Closed-walk bounds for the Γ-matrix Kitaev model on the martini lattice with centred triangles, K = (3, 3, 2)

Spins 3/2, each with five anticommuting Hermitian matrices Γ that square to 1, sit on the infinite martini lattice with centred triangles. Its 2D cell has five sites (A1 to A3, B, C), and B(0,−1) is B shifted by (0,−1) cells. Each cell's nine bonds form three symmetry classes:
class 1, K₁ = 3: A1–A2, A1–A3, A2–A3 (making triangles)
class 2, K₂ = 3: A1–B(0,−1), A2–B, A3–B(−1,0) (making three-arm stars)
class 3, K₃ = 2: A1–C, A2–C, A3–C (spokes, making three-arm stars)
A site uses a different Γ for each of its bonds in H = Σ K ΓᵢΓⱼ. Bound the ground-state energy per site, e, without assuming a flux sector.

Bounds are rounded outwards (lower ones down, upper ones up), and any percentage after “over” down. Gaps come from the printed bounds.

Kitaev's mapping turns H into free Majorana fermions with conserved bond signs uᵢⱼ = −uⱼᵢ = ±1. For the best signs, e = −⟨|ε|⟩/2, averaged over the eigenvalues ε of Mᵢⱼ = iKuᵢⱼ. Row sums show |ε| ≤ 11. The moments μₙ = ⟨εⁿ⟩ count closed walks, and odd loops cancel against their reverses. Let w₁ be the mean product of iu around these loops, from −1 (π flux) to 1:
w₁: A1–A2–A3–C, three squares a cell
With ΣK² = 31 at A1, 27 at B and 12 at C,
  μ₂ = 132/5
  μ₄ = 6444/5 + (864/5)w₁
  μ₆ = 363582/5 + (85536/5)w₁
  μ₈ = 21896892/5 + 1368576w₁

Cauchy–Schwarz gives e ≥ −√μ₂/2 ≥ −2.5691. An even polynomial that touches t = |ε| from above at 3 and 7 uses more:
  53361 + 9223t² − 137t⁴ + t⁶ − 42000t = (t − 3)²(t − 7)²(121 + 20t + t²) ≥ 0.
Averaging gives 42000⟨|ε|⟩ ≤ 192999 − (32832/5)w₁, which is at most 997827/5, at w₁ = −1. So e ≥ −332609/140000 > −2.3758.

For a trial sector, take u = 1 along each bond as listed, but −1 on A1–A2, A2–A3 and A2(0,1)–C(0,1), repeated by (1,0) and (1,−2). Then w₁ = −1, and this sector has μ₄ = 1116 and μ₆ = 278046/5. Hölder's inequality gives e ≤ −√(μ₂³/μ₄)/2 ≤ −2.0302, and polynomials under |ε| of degree 8, 12, 16 and 60 give −2.2143, −2.2491, −2.2616 and −2.3007. An uncertified band sum is −2.3010.

Any even polynomial above |ε| on [0, 11] bounds e from below once every loop is given its worst flux. A linear program picks one of each degree, and Sturm's theorem checks it. The last two columns describe the uncertified optimum, and like the gap they use the loop relations.
degree | loop types | e ≥ | with loop relations | relative gap to −2.3007 | touches at t | w₁
2 | 0 | −2.5691 | −2.5691 | 12% | 5.1 | –
4 | 1 | −2.4849 | −2.4849 | 8.0% | 4.7, 11.0 | −1
6 | 1 | −2.3738 | −2.3738 | 3.2% | 3.2, 7.2 | −1
8 | 1 | −2.3635 | −2.3635 | 2.7% | 3.0, 7.0, 11.0 | −1
10 | 3 | −2.3422 | −2.3373 | 1.6% | 2.2, 5.5, 7.8 | −1
12 | 17 | −2.3419 | −2.3322 | 1.4% | 2.1, 5.2, 7.7, 11.0 | −1
14 | 26 | −2.3406 | −2.3126 | 0.52% | 1.3, 4.3, 6.7, 8.0 | −1
16 | 54 | −2.3406 | −2.3107 | 0.43% | 1.3, 4.3, 6.6, 7.9, 11.0 | −1
18 | 219 | −2.3406 | −2.3041 | 0.15% | 1.1, 3.9, 5.7, 7.3, 8.0 | −1
The 9665 loop relations at degree 18 are among the linear inequalities that follow when two loops' signs fix that of a third.

The best lower bound is the table's entry for degree 18 with loop relations, from a separate polynomial that isn't printed. So −2.3041 ≤ e ≤ −2.3007. At degree 18 with the loop relations, w₁ ≥ −0.93 would force e ≥ −2.3004, so over 96% of those squares have π flux.